Raising a lower bound with cutting planes, one fixed square at a time: 3 electrons in 3 orbitals of the radical CC1[CH][SiH2]1 with its C3–Si bond stretched to 2.20 Å

The radical C₃H₇Si (SMILES CC1[CH][SiH2]1, with its heavy atoms numbered from the left), with its C3–Si bond stretched from 1.82 to 2.20 Å. We keep 3 electrons in 3 localized ROHF/6-31G* orbitals of the doublet, and freeze the other 36. Filled in the mean field: 1 = sp(C3) + sp(Si). Half filled: 2 = sp(C3). Empty: 3 = σ*(C3–Si).

Let a_p and b_p remove an up and a down electron from orbital p, and E_pq = a_p†a_q + b_p†b_q. Then H = Σ h_pq E_pq + ½ Σ (pq|rs) (E_pq E_rs − δ_qr E_ps) is defined by these rounded integrals, with h_pq = h_qp and (pq|rs) = (qp|rs) = (rs|pq). Any others are set to zero. That can drop small repulsion integrals, apart from their mean field, which we add to h. With that and the rounding, this H is only a model of the active space. Energies are in millihartree.
h11 = −1250, h22 = −1110, h33 = −863, h12 = −89, h13 = −176, h23 = 25
(11|11) = 467, (11|22) = 384, (11|33) = 415, (22|22) = 509, (22|33) = 378, (33|33) = 414
(12|12) = 43, (13|13) = 106, (23|23) = 37
(11|12) = 21, (11|13) = 71, (11|23) = 7, (22|12) = 68, (22|13) = 103, (22|23) = −49, (33|12) = 9, (33|13) = 65, (33|23) = −11
(12|13) = 39, (12|23) = −3, (13|23) = −29

E₀ is the lowest energy of this finite-basis H for N↑ = 2 up and N↓ = 1 down electrons. Write u_p = a_p†a_p and d_p = b_p†b_p for the occupations. ⟨H⟩ is linear in the moments, the expectation values of normal-ordered products, which make up the reduced density matrices (RDMs). As H is real, we can take the state to be real, so that a product and its adjoint have the same moment. Minimizing ⟨H⟩ over all values of the moments that meet a chosen set of necessary conditions is a semidefinite program, and gives a lower bound (the variational 2-RDM method, or bootstrap).

The N-representability conditions that we impose are:
- Sum rules: ⟨(N↑ − 2)X⟩ = ⟨(N↓ − 1)X⟩ = 0, where X is 1, a_p†a_q or b_p†b_q.
- Box bounds: a product of occupations has a moment between 0 and 1, and any other moment is within ±0.5.
- ⟨A†A⟩ ≥ 0 for each single operator A that is a product of one or two creators or annihilators.
- The square O†O has ⟨O†O⟩ ≥ 0 for every real combination O of the operators in a chosen basis, so that their moment matrix ⟨A†B⟩ is positive semidefinite. It has a block for each way of changing N↑ and N↓: a†a (with b†b and 1), a†b, b†a, aa, ba, bb, a†a†, a†b†, b†b†, a, b, a† and b†. Complete blocks give the P (pair), Q (hole pair) and G (particle–hole) conditions.

This H is small enough to diagonalize, so we do that first. To make a trial state, we take the main kets of the exact lowest state, and optimize and round their amplitudes. This trial state, which we don't normalize, gives an upper bound. In its kets, pq creates the singlet pair a_p†b_q† + a_q†b_p†, pp creates a_p†b_p†, and a lone p creates a_p†.
ψ = 200|11 2⟩ − 31|33 2⟩ + 15|22 3⟩ − 12|33 1⟩ − 5|11 3⟩ + 4|22 1⟩
Its energy is U ≈ −2438.951, and its correlation energy, counted from its first ket, is 21. The orbitals hold 1.94, 1.00 and 0.06 electrons. By the gap we mean U minus the lower bound, and by a gain or loss a rise or fall of the lower bound. We also solve with complete blocks beforehand, and use that bound and E₀ to judge our progress and decide when to stop.

We start with the operators that act only within orbitals {1, 3} or {2}:
Complete blocks: a, b, a†, b†
Block a†a: all but a1†a2, a2†a1, a2†a3, a3†a2, b1†b2, b2†b1, b2†b3 and b3†b2
Block a†b: a1†b1, a1†b3, a2†b2, a3†b1, a3†b3
Block b†a: b1†a1, b1†a3, b2†a2, b3†a1, b3†a3
Block aa: a3a1
Block ba: b1a1, b3a1, b2a2, b1a3, b3a3
Block bb: b3b1
Block a†a†: a1†a3†
Block a†b†: a1†b1†, a1†b3†, a2†b2†, a3†b1†, a3†b3†
Block b†b†: b1†b3†
The bound is then −2951.

Instead of enlarging the basis, we now add cutting planes: single conditions ⟨O†O⟩ ≥ 0, in which O has up to 5 terms with fixed coefficients. The most violated cut on a few operators is the lowest eigenvector of their moment matrix at the minimizer. We also try 1 − θ times that matrix plus θ times the trial state's, which favours an O that nearly annihilates ψ. The eigenvectors are scaled and rounded to integers.

If the square averages to −v at the minimizer and to s in ψ, then moving the minimizer a fraction v/(v + s) of the way to ψ satisfies the cut. So its gain has the ceiling gap × v/(v + s). At each step we search all the operators, in the basis or not, for small sets that give a violated cut, and shortlist up to ten by cheap estimates that use ψ. We make their cuts for θ = 0, 0.5, 0.8 and 0.95, and discard any that the minimizer satisfies. We try the rest by solving again, and keep the best. Those that we show or work through are picked afterwards: the winner, and a random sample that favours cuts from the same set. Choices are made before rounding, and ties or very near ties are broken arbitrarily. Gains, losses and computed bounds follow from the rounded gaps, so a very small gain or loss shows as zero. Moments, matrix entries, weights and other diagnostics are each rounded from unrounded values, so they can disagree in the last digits, or show as zero when small. Numbers are computed in floating point unless they are called proved. Proved bounds are rounded outwards, and the windows between them come from the printed numbers, as do percentages. By the minimizer we mean the optimal moments, taken near their analytic centre if they aren't unique.

The dual solution is a certificate: it writes ⟨H⟩ as the bound plus nonnegative terms, such as weighted squares. A term's slack is its value in ψ, so the slacks add up to the gap and show where the bound, or ψ, falls short. In a tight certificate, an operator's square can therefore have a large weight only if the operator nearly annihilates ψ. A certificate's split into squares isn't unique, so squares that we quote in different places can come from different splits.

Step 1. The gap is 512. We try 6 cuts, and show 5.
Slack in each block or other part of the certificate, leaving out any that rounds to zero: box bounds 489, a†b 1, ba 1, a†b† 2, b 14, a† 5.
Terms with most slack, taking at most one from each block: 94(0.5 + ⟨d2a1†a2⟩) has 47; 94(0.5 + ⟨u2b1†b2⟩) has 45.
The minimizer has ⟨u2b1†b2⟩ = −0.5 (−0.02 in ψ; coefficient 136 in ⟨H⟩, counting every term with this moment) and ⟨b1†b2⟩ = 0.22 (−0.02 in ψ; coefficient −178 in ⟨H⟩). For A = a2†b1 and B = a2†b2,
⟨A†A⟩ = ⟨d1⟩ − ⟨u2d1⟩ = 0
⟨A†B⟩ = ⟨b1†b2⟩ − ⟨u2b1†b2⟩ = 0.72, ⟨B†B⟩ = ⟨d2⟩ − ⟨u2d2⟩ = 0.05
In ψ, these entries are 0.00; 0, 0.
θ | O | ⟨O†O⟩ | in ψ | ceiling | gain
0 | A − B | −1.4 | <0.01 | 512 | 60
0.95 | a1†a2 + a2†a1 − a2†a3 + b1†b3 + d2 | −5.8 | 0.06 | 507 | 157
0 | a1†b3 − a2†b1 + a2†b2 + a2†b3 + a3†b2 | −6.4 | <0.01 | 512 | 196
0.8 | b2a1 + b3a1 + b2a2 − b3a2 + b1a3 | −6.0 | <0.01 | 512 | 140
0.8 | b2a1 + b2a2 − b3a2 + b1a3 | −4.0 | 0.01 | 511 | 129
We keep the square of a1†b3 − a2†b1 + a2†b2 + a2†b3 + a3†b2. The operator a2†b3 + 0.3 a1†b3 puts an electron into the combination of orbitals φ2 + 0.3φ1 (where φ_p is orbital p), which already holds 1.00 up electrons. So its square averages to only 0.00018 in ψ, against 0.0035 for a2†b3 alone.

Step 2. The gap is 316. We try 10 cuts, and show 5.
Terms with most slack: 78(0.5 + ⟨a1†b3†b1a2⟩) has 39; 78(0.5 + ⟨a1†b2†b1a3⟩) has 39; 78(0.5 + ⟨a1†b1†b2a3⟩) has 33.
The minimizer has ⟨d1a2†a3⟩ = −0.5 (−0.02 in ψ; coefficient 14 in ⟨H⟩) and ⟨a2†a3⟩ = 0.13 (−0.02 in ψ; coefficient 50 in ⟨H⟩). For A = a2†b1† and B = a3†b1†,
⟨A†A⟩ = 1 − ⟨u2⟩ − ⟨d1⟩ + ⟨u2d1⟩ = 0.02
⟨A†B⟩ = −⟨a2†a3⟩ + ⟨d1a2†a3⟩ = −0.63, ⟨B†B⟩ = 1 − ⟨u3⟩ − ⟨d1⟩ + ⟨u3d1⟩ = 0.00
In ψ, these entries are 0.00; 0, 0.00.
θ | O | ⟨O†O⟩ | in ψ | ceiling | gain
0 | A + B | −1.2 | <0.01 | 316 | 20
0.95 | 2 a2†a3 − 2 b1†b3 − a1†a2 | −5.8 | 0.15 | 308 | 41
0.5 | 3 a1†b1 + 2 a2†b1 − 2 a2†b3 − 2 a3†b2 − a3†b1 | −23 | 0.6 | 308 | 133
0.95 | b2a1 + b3a1 + b1a3 − b2a3 + b3a3 | −5.9 | 0.01 | 315 | 59
0 | a1†b2† + a1†b3† + a2†b1† + a2†b2† + a3†b1† | −6.5 | 0.01 | 316 | 111
We keep the square of 3 a1†b1 + 2 a2†b1 − 2 a2†b3 − 2 a3†b2 − a3†b1. Since a2†b3 takes an electron from the nearly empty σ*(C3–Si), it nearly annihilates ψ, and its square averages to only 0.0035 there.

Step 3. The gap is 182.5. We try 10 cuts, and show 6.
Terms with most slack: 78(0.5 + ⟨a1†b1†b2a3⟩) has 33; 58(0.5 − ⟨a1†b3†b2a3⟩) has 29; 58(0.5 − ⟨a2†b3†b1a3⟩) has 29.
The minimizer has ⟨a2†b3†b1a3⟩ = 0.5 (0.00 in ψ; coefficient −58 in ⟨H⟩). For A = a2†b1 and B = a3†b3,
⟨A†A⟩ = ⟨d1⟩ − ⟨u2d1⟩ = 0.02
⟨A†B⟩ = −⟨a2†b3†b1a3⟩ = −0.5, ⟨B†B⟩ = ⟨d3⟩ − ⟨u3d3⟩ = 0.00
In ψ, these entries are 0.00; 0, 0.
θ | O | ⟨O†O⟩ | in ψ | ceiling | gain
0 | A + B | −1.0 | <0.01 | 183 | 28.2
0.5 | a2†a1 + a2†a3 − b1†b3 − d3 | −3.9 | 0.05 | 180 | 21.6
0 | a1†b2 + a2†b1 − a2†b2 + a3†b3 | −4.4 | 0.01 | 182 | 46.5
0.95 | b2a1 + b3a1 − b3a2 − b2a3 + b3a3 | −5.9 | 0.02 | 182 | 41.3
0.5 | b3a1 − b3a2 − b2a3 + b3a3 | −4.0 | 0.02 | 182 | 24.0
0.8 | 2 a2†b3† − a1†b3† − a3†b1† | −3.9 | 0.01 | 182 | 27.8
We keep the square of a1†b2 + a2†b1 − a2†b2 + a3†b3. Since a1†b2 puts an electron into the nearly full sp(C3) + sp(Si), it nearly annihilates ψ, and its square averages to only 0.0054 there.

Step 4. The gap is 136.0. We try 19 cuts, and show 7.
Slack by part: box bounds 123, single operators 1, cuts 4, ba 2, a†b† 2, a† 4.
Terms with most slack: 78(0.5 + ⟨a1†b1†b2a3⟩) has 33; 36(0.5 + ⟨u1b2†b3⟩) has 18; 32(0.5 − ⟨a2†b1†b3a3⟩) has 14.
The minimizer has ⟨a1†b1†b2a3⟩ = −0.5 (−0.07 in ψ; coefficient 78 in ⟨H⟩). For A = a1†b2 and B = a3†b1,
⟨A†A⟩ = ⟨d2⟩ − ⟨u1d2⟩ = 0
⟨A†B⟩ = −⟨a1†b1†b2a3⟩ = 0.5, ⟨B†B⟩ = ⟨d1⟩ − ⟨u3d1⟩ = 0.93
In ψ, these entries are 0.0054; 0.0725, 0.97.
θ | O | ⟨O†O⟩ | in ψ | ceiling | gain
0 | 2A − B | −1.1 | 0.70 | 83 | 20.6
0.5 | 3A − B | −2.1 | 0.58 | 107 | 26.8
0.8 | 5A − B | −4.1 | 0.38 | 124 | 31.6
0.95 | 9A − B | −8.1 | 0.10 | 134 | 34.8
0.5 | 2 b3†b2 + u1 + a1†a3 − u2 | −4.9 | 0.05 | 135 | 18.0
0.95 | 8 b3†b2 + 6 a1†a3 + b2†b1 | −51 | 1.8 | 131 | 9.7
0.8 | a1†b2 − a1†b3 + a2†b1 + a2†b2 + a3†b3 | −6.0 | <0.01 | 136 | 27.0
We keep the square of 9 a1†b2 − a3†b1. To see why a1†b2 and a3†b1 go together, note that a1†b2|22 3⟩ = a3†b1|11 2⟩. These kets have amplitudes 15 and 200 in ψ, so they cancel in a1†b2 − 0.075 a3†b1. Its square averages to 0 in ψ, against 0.0054 for a1†b2 alone.

Step 5. The gap is 101.2. We try 11 cuts, and show 7.
Terms with most slack: 36(0.5 + ⟨u1b2†b3⟩) has 18; 32(0.5 − ⟨a2†b1†b3a3⟩) has 14.
The minimizer has ⟨u1b2†b3⟩ = −0.5 (0.00 in ψ; coefficient 14 in ⟨H⟩). For A = a1†b2 and B = a1†b3,
⟨A†A⟩ = ⟨d2⟩ − ⟨u1d2⟩ = 0.00
⟨A†B⟩ = ⟨b2†b3⟩ − ⟨u1b2†b3⟩ = 0.52, ⟨B†B⟩ = ⟨d3⟩ − ⟨u1d3⟩ = 0.02
In ψ, these entries are 0.01; 0.01, 0.02.
θ | O | ⟨O†O⟩ | in ψ | ceiling | gain
0 | A − B | −1.0 | 0.01 | 100 | 18.2
0 | a1†b2 − a1†b3 + a2†b1 + a2†b2 + a3†b3 | −6.0 | <0.01 | 101 | 27.1
0.8 | a1†b2 − a1†b3 + a2†b1 + a3†b3 | −4.0 | <0.01 | 101 | 25.4
0.8 | 2 b2a1 + b3a1 − b2a2 + b3a3 | −5.8 | 0.04 | 101 | 24.7
0 | b2a1 + b3a1 + b3a3 | −2.0 | 0.04 | 99 | 18.8
0.95 | a1†b2† + a1†b3† | −1.0 | 0.01 | 100 | 18.1
0.8 | a2†b1† + a3†b1† | −1.3 | <0.01 | 101 | 6.3
We keep the square of a1†b2 − a1†b3 + a2†b1 + a2†b2 + a3†b3. The operator a1†b3 − 2.3 a1†b2 takes an electron from the combination of orbitals φ3 − 2.3φ2, which holds only 0.001 down electrons. So its square averages to only 0.00030 in ψ, against 0.023 for a1†b3 alone.

Step 6. The gap is 74.1. We try 15 cuts, and show 5.
Terms with most slack: 32(0.5 − ⟨a2†b1†b3a3⟩) has 14; 26(0.5 − ⟨d3a1†a2⟩) has 13; 19(0.5 − ⟨a1†b1†b3a2⟩) has 10.
The minimizer has ⟨d3a1†a2⟩ = 0.5 (0.01 in ψ; coefficient 18 in ⟨H⟩). For A = a1†b3 and B = a2†b3,
⟨A†A⟩ = ⟨d3⟩ − ⟨u1d3⟩ = 0.02
⟨A†B⟩ = −⟨d3a1†a2⟩ = −0.5, ⟨B†B⟩ = ⟨d3⟩ − ⟨u2d3⟩ = 0.00
In ψ, these entries are 0.023; −0.01, 0.003.
θ | O | ⟨O†O⟩ | in ψ | ceiling | gain
0 | A + B | −1.0 | 0.01 | 73 | 12.7
0.95 | a1†b2 − a1†b3 − a2†b3 | −2.0 | <0.01 | 74 | 19.0
0 | b2a1 + b3a1 − b3a2 + b3a3 | −3.6 | 0.04 | 73 | 22.4
0 | b3a1 − b3a2 | −1.0 | 0.01 | 73 | 12.7
0.5 | a1†b3† − a2†b3† | −1.0 | 0.01 | 73 | 12.8
We keep the square of b2a1 + b3a1 − b3a2 + b3a3.

Step 7. The gap is 51.7. We try 15 cuts, and show 6.
Slack by part: box bounds 38, a†b 1, cuts 5, ba 2, b 3, a† 3.
Terms with most slack: 32(0.5 − ⟨a2†b1†b3a3⟩) has 14; 16(0.5 − ⟨a1†b1†b3a2⟩) has 8.
The minimizer has ⟨a1†b1†b3a2⟩ = 0.5 (0.00 in ψ; coefficient 78 in ⟨H⟩) and ⟨d3a1†a2⟩ = 0.5 (0.01 in ψ; coefficient 18 in ⟨H⟩). For A = a1†b1†, B = a1†b3† and C = a2†b3†,
⟨A†A⟩ = 1 − ⟨u1⟩ − ⟨d1⟩ + ⟨u1d1⟩ = 0.02
⟨A†B⟩ = −⟨b1†b3⟩ + ⟨u1b1†b3⟩ = 0.01, ⟨B†B⟩ = 1 − ⟨u1⟩ − ⟨d3⟩ + ⟨u1d3⟩ = 0.00
⟨A†C⟩ = ⟨a1†b1†b3a2⟩ = 0.5, ⟨B†C⟩ = −⟨a1†a2⟩ + ⟨d3a1†a2⟩ = 0.51, ⟨C†C⟩ = 1 − ⟨u2⟩ − ⟨d3⟩ + ⟨u2d3⟩ = 0.02
In ψ, these entries are 0.03; 0, 0.005; −0.004, 0, 0.00.
θ | O | ⟨O†O⟩ | in ψ | ceiling | gain
0 | A + B − C | −2.0 | 0.04 | 51 | 9.7
0.5 | 2C − A − B | −3.9 | 0.05 | 51 | 9.7
0.95 | 2B − 2C + A | −5.9 | 0.07 | 51 | 6.9
0 | a1†b3 + a2†b1 + a2†b3 | −2.0 | 0.01 | 51 | 9.7
0.8 | a2†b3 − a3†b3 | −1.0 | <0.01 | 52 | 4.0
0 | a1†b1† + a2†b1† − a2†b3† | −1.9 | 0.02 | 51 | 7.5
We keep the square of a1†b3 + a2†b1 + a2†b3. The operator a1†b3 + 3.1 a2†b3 puts an electron into the combination of orbitals φ1 + 3.1φ2, which already holds 1.00 up electrons. So its square averages to only 0.00093 in ψ, against 0.023 for a1†b3 alone.

Step 8. The gap is 42.0. We try 11 cuts, and show 6.
The minimizer has ⟨a2†b1†b3a3⟩ = 0.5 (0.06 in ψ; coefficient −58 in ⟨H⟩). For A = a2†b1† and B = a3†b3†,
⟨A†A⟩ = 1 − ⟨u2⟩ − ⟨d1⟩ + ⟨u2d1⟩ = 0.002
⟨A†B⟩ = ⟨a2†b1†b3a3⟩ = 0.5, ⟨B†B⟩ = 1 − ⟨u3⟩ − ⟨d3⟩ + ⟨u3d3⟩ = 0.95
In ψ, these entries are 0.0035; 0.058, 0.97.
θ | O | ⟨O†O⟩ | in ψ | ceiling | gain
0 | 2A − B | −1.0 | 0.75 | 24.0 | 8.4
0.5 | 3A − B | −2.0 | 0.65 | 32 | 10.8
0.8 | 6A − B | −5.0 | 0.40 | 39 | 12.0
0.95 | 11A − B | −10 | 0.1 | 42 | 7.2
0 | a2†a3 − d2 | −0.94 | 0.010 | 42 | 6.8
0.8 | a2†b3 − a3†b3 | −1.0 | <0.01 | 42 | 2.9
We keep the square of 6 a2†b1† − a3†b3†.

Step 9. The gap is 30.0. We try 6 cuts, and show 5.
Terms with most slack: 11(0.5 − ⟨d2a2†a3⟩) has 6; the square of a1†b1 + 0.67 a2†b1 − 0.67 a2†b3 − 0.67 a3†b2 + … with weight 58 has 3.9.
The minimizer has ⟨d2a2†a3⟩ = 0.5 (0.00 in ψ; coefficient −98 in ⟨H⟩). For A = a2†b2 and B = a3†b2,
⟨A†A⟩ = ⟨d2⟩ − ⟨u2d2⟩ = 0.04
⟨A†B⟩ = −⟨d2a2†a3⟩ = −0.5, ⟨B†B⟩ = ⟨d2⟩ − ⟨u3d2⟩ = 0
In ψ, these entries are 0; 0, 0.00.
θ | O | ⟨O†O⟩ | in ψ | ceiling | gain
0 | A + B | −1.0 | <0.01 | 30 | 7.1
0.95 | a2†a3 − d2 | −0.91 | 0.010 | 30 | 6.7
0 | a1†b2 − a1†b3 + a2†b2 + a2†b3 + a3†b2 | −5.8 | 0.02 | 30 | 5.8
0 | a2†b3 − a3†b3 | −1.0 | <0.01 | 30 | 2.9
0.95 | b2a2 − b2a3 | −1.0 | 0.01 | 30 | 7.1
We keep the square of a2†b2 + a3†b2.

Step 10. The gap is 22.88. We try 10 cuts, and show 4.
The minimizer has ⟨u2b2†b3⟩ = 0.5 (0.01 in ψ; coefficient −98 in ⟨H⟩) and ⟨u2b1†b2⟩ = −0.32 (−0.02 in ψ; coefficient 136 in ⟨H⟩). For A = a2†b1, B = a2†b2 and C = a2†b3,
⟨A†A⟩ = ⟨d1⟩ − ⟨u2d1⟩ = 0
⟨A†B⟩ = ⟨b1†b2⟩ − ⟨u2b1†b2⟩ = 0.52, ⟨B†B⟩ = ⟨d2⟩ − ⟨u2d2⟩ = 0.04
⟨A†C⟩ = ⟨b1†b3⟩ − ⟨u2b1†b3⟩ = 0, ⟨B†C⟩ = ⟨b2†b3⟩ − ⟨u2b2†b3⟩ = −0.50, ⟨C†C⟩ = ⟨d3⟩ − ⟨u2d3⟩ = 0
In ψ, these entries are 0.00; 0, 0; −0.001, 0, 0.003.
θ | O | ⟨O†O⟩ | in ψ | ceiling | gain
0 | A − B − C | −2.0 | 0.01 | 22.8 | 3.65
0.95 | 2B − A + C | −3.9 | 0.01 | 22.8 | 3.56
0 | a2†b1 − a2†b2 | −1.0 | <0.01 | 22.9 | 1.81
0.8 | b2a1 + b3a1 − b2a2 + b3a2 | −3.7 | 0.02 | 22.8 | 3.14
We keep the square of a2†b1 − a2†b2 − a2†b3.

Step 11. The gap is 19.23. We try 12 cuts, and show 4.
Slack by part: box bounds 3.6, single operators 0.2, a†a 0.3, a†b 0.6, cuts 6.1, ba 1.4, a†b† 0.6, b 3.3, a† 3.1.
The minimizer has ⟨d3a2†a3⟩ = −0.32 (0.00 in ψ; coefficient −22 in ⟨H⟩). For A = a2†b3 and B = a3†b3,
⟨A†A⟩ = ⟨d3⟩ − ⟨u2d3⟩ = 0
⟨A†B⟩ = −⟨d3a2†a3⟩ = 0.32, ⟨B†B⟩ = ⟨d3⟩ − ⟨u3d3⟩ = 0.00
In ψ, these entries are 0.003; 0, 0.
θ | O | ⟨O†O⟩ | in ψ | ceiling | gain
0 | A − B | −0.64 | 0.003 | 19.1 | 1.36
0.95 | a1†b2 − a1†b3 | −1.0 | 0.01 | 19.0 | 0.32
0.8 | 9 a2†b1 + a3†b1 | −8.1 | 1.5 | 16.2 | 1.94
0.5 | 3 a2†b3† + a3†b3† | −1.8 | 1.1 | 11.9 | 1.30
We keep the square of 9 a2†b1 + a3†b1.

Steps 12 to 20, showing only what we keep:
step | gap | θ | O | ⟨O†O⟩ | in ψ | ceiling | gain
12 | 17.29 | 0 | a1†b1 + a1†b2 | −0.60 | 0.005 | 17.1 | 0.59
13 | 16.70 | 0.95 | 3 a2†b1 + a1†b3 | −1.3 | 0.05 | 16.1 | 0.45
14 | 16.25 | 0.8 | 9 a2†b3 + a3†b1 | −3.0 | 0.20 | 15.2 | 1.27
15 | 14.98 | 0.95 | 3 a2†b2 + a3†b2 | −0.10 | <0.001 | 15.0 | 0.27
16 | 14.71 | 0 | 3 a1†a3 − 3 b3†b2 + b3†b1 | −3.3 | 0.44 | 13.0 | 0.18
17 | 14.53 | 0 | a1†b3† − a2†b3† | −0.11 | 0.006 | 13.8 | 1.11
18 | 13.42 | 0 | 13 a2†b3 + a3†b1 | −0.26 | 0.047 | 11.4 | 0.25
19 | 13.17 | 0 | a1†b3 − a2†b1 | −0.040 | 0.016 | 9.4 | 0.19
20 | 12.98 | 0 | 3 a1†b3† − 2 a2†b3† | −0.027 | 0.051 | 4.5 | 0.09

With 20 cuts, the bound is −2451.84 and the gap is 12.89. We stop here, because our limited search finds no candidate that gains much, though a wider one might. These are the cuts' weights in the final certificate, and what each is now worth:
step | gain when added | weight now | loss if removed now
1 | 196 | 18 | 4.08
2 | 133 | 6.5 | 107.4
3 | 46.5 | 19 | 73.4
4 | 34.8 | 4.3 | 34.7
5 | 27.1 | 10 | 40.7
6 | 22.4 | 7.5 | 12.54
7 | 9.7 | 0 | 0.00
8 | 12.0 | 0 | 0.00
9 | 7.1 | 27 | 0.20
10 | 3.65 | 20 | 3.46
11 | 1.94 | 0.28 | 1.95
12 | 0.59 | 1.0 | 0.74
13 | 0.45 | 0 | 0.00
14 | 1.27 | 0 | 0.00
15 | 0.27 | 0 | 0.00
16 | 0.18 | 2.0 | 1.78
17 | 1.11 | 0 | 0.00
18 | 0.25 | 1.2 | 0.32
19 | 0.19 | 10 | 0.23
20 | 0.09 | 4.2 | 0.09
Putting the cuts' terms into the basis instead (9 more operators), so that the solver can choose the coefficients, leaves a gap of 0.022.

For comparison, we can always take the most violated cut that we find, with θ = 0. That gives these cuts and gaps: a1†b3 − a2†b1 + a2†b2 + a2†b3 + a3†b2 → 316; a1†b2† + a1†b3† + a2†b1† + a2†b2† + a3†b1† → 204.5; a1†b1† + a1†b2† − a1†b3† − a2†b1† + a3†b1† → 157.1; a1†b3 − a2†b1 − a2†b2 − a2†b3 − a3†b2 → 133.3; b2a1 + b2a2 + b3a2 − b1a3 + b2a3 → 128.9; a1†b1 + a1†b2 + a2†b1 + a3†b3 → 117.4; a1†b1 − a1†b2 − a2†b1 − a3†b3 → 72.9; a1†b1 − a1†b2 + a2†b1 − a3†b3 → 69.9; a1†a2 + a2†a1 + a2†a3 − b1†b3 − b3†b1 → 67.4; a1†b1 − a1†b3 + a2†b1 − a3†b2 → 65.8. After as many cuts, the search above had 19.23.

Completing every block, which gives all of P, Q and G, would leave a gap of 0.022. Adding the T1 and T2 conditions as well, ⟨O†O + OO†⟩ ≥ 0 for every cubic O, would leave 0.022.

The sum-of-squares certificate for the conditions that we chose, rounded to rational numbers and verified in exact arithmetic, proves E₀ ≥ −2451.85.

With the trial state, we have proved −2451.85 ≤ E₀ ≤ −2438.95, a window of 12.90, or 61% of ψ's correlation energy. Our earlier diagonalization gave E₀ ≈ −2438.97, so the lower bound is off by 12.88 and the upper by 0.02.